The saturation field of the extended Hubbard model on a two-dimensional net with triangles, four-rings and four sites per cell

Spin-½ electrons move on an infinite two-dimensional lattice with sites A, B, C and D in each cell. Each cell's bonds, with the far end's cell offset in brackets, are of five types:
  α: A–B
  β: A–C, B–C
  γ: C–D, D–C(1,1)
  δ: D–D(0,1)
  ζ: D–D(1,1)
Coordination numbers are 2 for A and B, 4 for C, and 6 for D.

  H = Σ_bonds [−t T_ij + V n_i n_j] + Σ_sites U d_i,

with T_ij = Σ_σ (c†_iσ c_jσ + h.c.), n_i = n_i↑ + n_i↓ and d_i = n_i↑ n_i↓. Here t = 1, V = 1 and U = 2. There is n = 1 electron per site. A field adds −ω times the total Sᶻ. What is the least ω = ω_c at which the state with all spins up is a ground state?

Bounds are rounded outwards (lower ones down, upper ones up), and Lanczos's values of Δ up. Percentages come from the printed bounds.

A lower bound on ω_c. The polarized state cannot hop, and is an eigenstate of H with energy 1.75 per site. If one flipped spin changes H by Δ, a dilute gas of them wins for ω < −Δ. Apply S⁻_D, summed over the cells R with phase exp(ik·R) at k = (0, π). Lanczos's recursion from this state has the diagonal elements 0, 1, 247/136, ≈2.1095, ≈1.9206 and squared couplings 20, 27.2, ≈24.465, ≈25.597. Numbers marked ≈ are rounded from exact fractions, which the later steps use. Two vectors give Δ = 0.5 − √(0.25 + 20) ≤ −4.0000, and further ones −5.9073, −6.7096 and −7.1228.
A larger basis has every configuration, up to translation, that H reaches in a few steps from a flip within one site. With 120 of them, the lowest Δ is about −6.376 at k = (0, 0), −6.521 at (0, π/2), −7.141 at (0, π), −6.384 at (2π/3, −2π/3), −6.741 at (2π/3, 2π/3), −6.575 at (π, 0) and −6.388 at (π, π). At k = (0, π) the proved bounds are:
steps | configurations | ω_c is at least
1 | 18 | 4.5343
2 | 48 | 6.3439
3 | 120 | 7.1407
4 | 256 | 7.5193
6 | 736 | 7.8066
The flip can also fall apart. A hole at k = (0, π) changes H by at most −10.0000, and a distant down electron at k = (0, 0) by at most 2.0000, so ω_c ≥ 8, which is better.

An upper bound. Spread the terms of one cell of H − ωSᶻ − μ Σ n_i over equivalent places in a cluster operator h, or in several (I, II, …). The whole is then a positive sum of symmetric copies of these, so if all spins up is lowest in each, it is an exact ground state. The table has the least ω for which this was proved, with each type of term's total shared equally and with the shares optimized. In equal sharing, each of several clusters counts once for every symmetric copy that it has per cell. The equivalent sites are A ~ B. Sites are named by position, so B10 is site B of cell (1,0).
row | sites | bonds | equal weights | optimized | excess over 8 | seconds
(a) | A00 B00 C00; D00 C11 D11; C00 D00 D01 | 1α 2β; 2γ 1ζ; 1γ 1δ | 26.297 | 9.988 | 25% | 0.4
(b) | A00 B00 C00 D00; D00 D01 C11 D11 | 1α 2β 1γ; 2γ 1δ 1ζ | 13.199 | 9.173 | 15% | 0.2
(c) | D00 A11 B11 C11 D11; D00 D01 C11 D11 D12 | 1α 2β 2γ 1ζ; 2γ 2δ 2ζ | 10.530 | 8.838 | 10% | 1
(d) | D00 A11 B11 C11 D11; A00 B00 C00 D00 D01 | 1α 2β 2γ 1ζ; 1α 2β 1γ 1δ | 25.814 | 9.988 | 25% | 0.9
(e) | D00 D01 A11 B11 C11 D11 | 1α 2β 2γ 1δ 1ζ | 11.322 | 9.170 | 15% | 0.7
(f) | D00 D01 A11 B11 C11 D11 D12 | 1α 2β 2γ 2δ 2ζ | 9.756 | 8.835 | 10% | 2
(g) | C00 D00 D01 A11 B11 C11 D11 | 1α 2β 3γ 1δ 1ζ | 12.257 | 9.159 | 14% | 2

Row (f) is best, and equal weights reach only 9.756. Result: 8 ≤ ω_c ≤ 8.835. So no larger complex can lie more than 0.835 per flip below the best of the trial states. The upper bound comes from row (f), by a separate certificate that is not shown.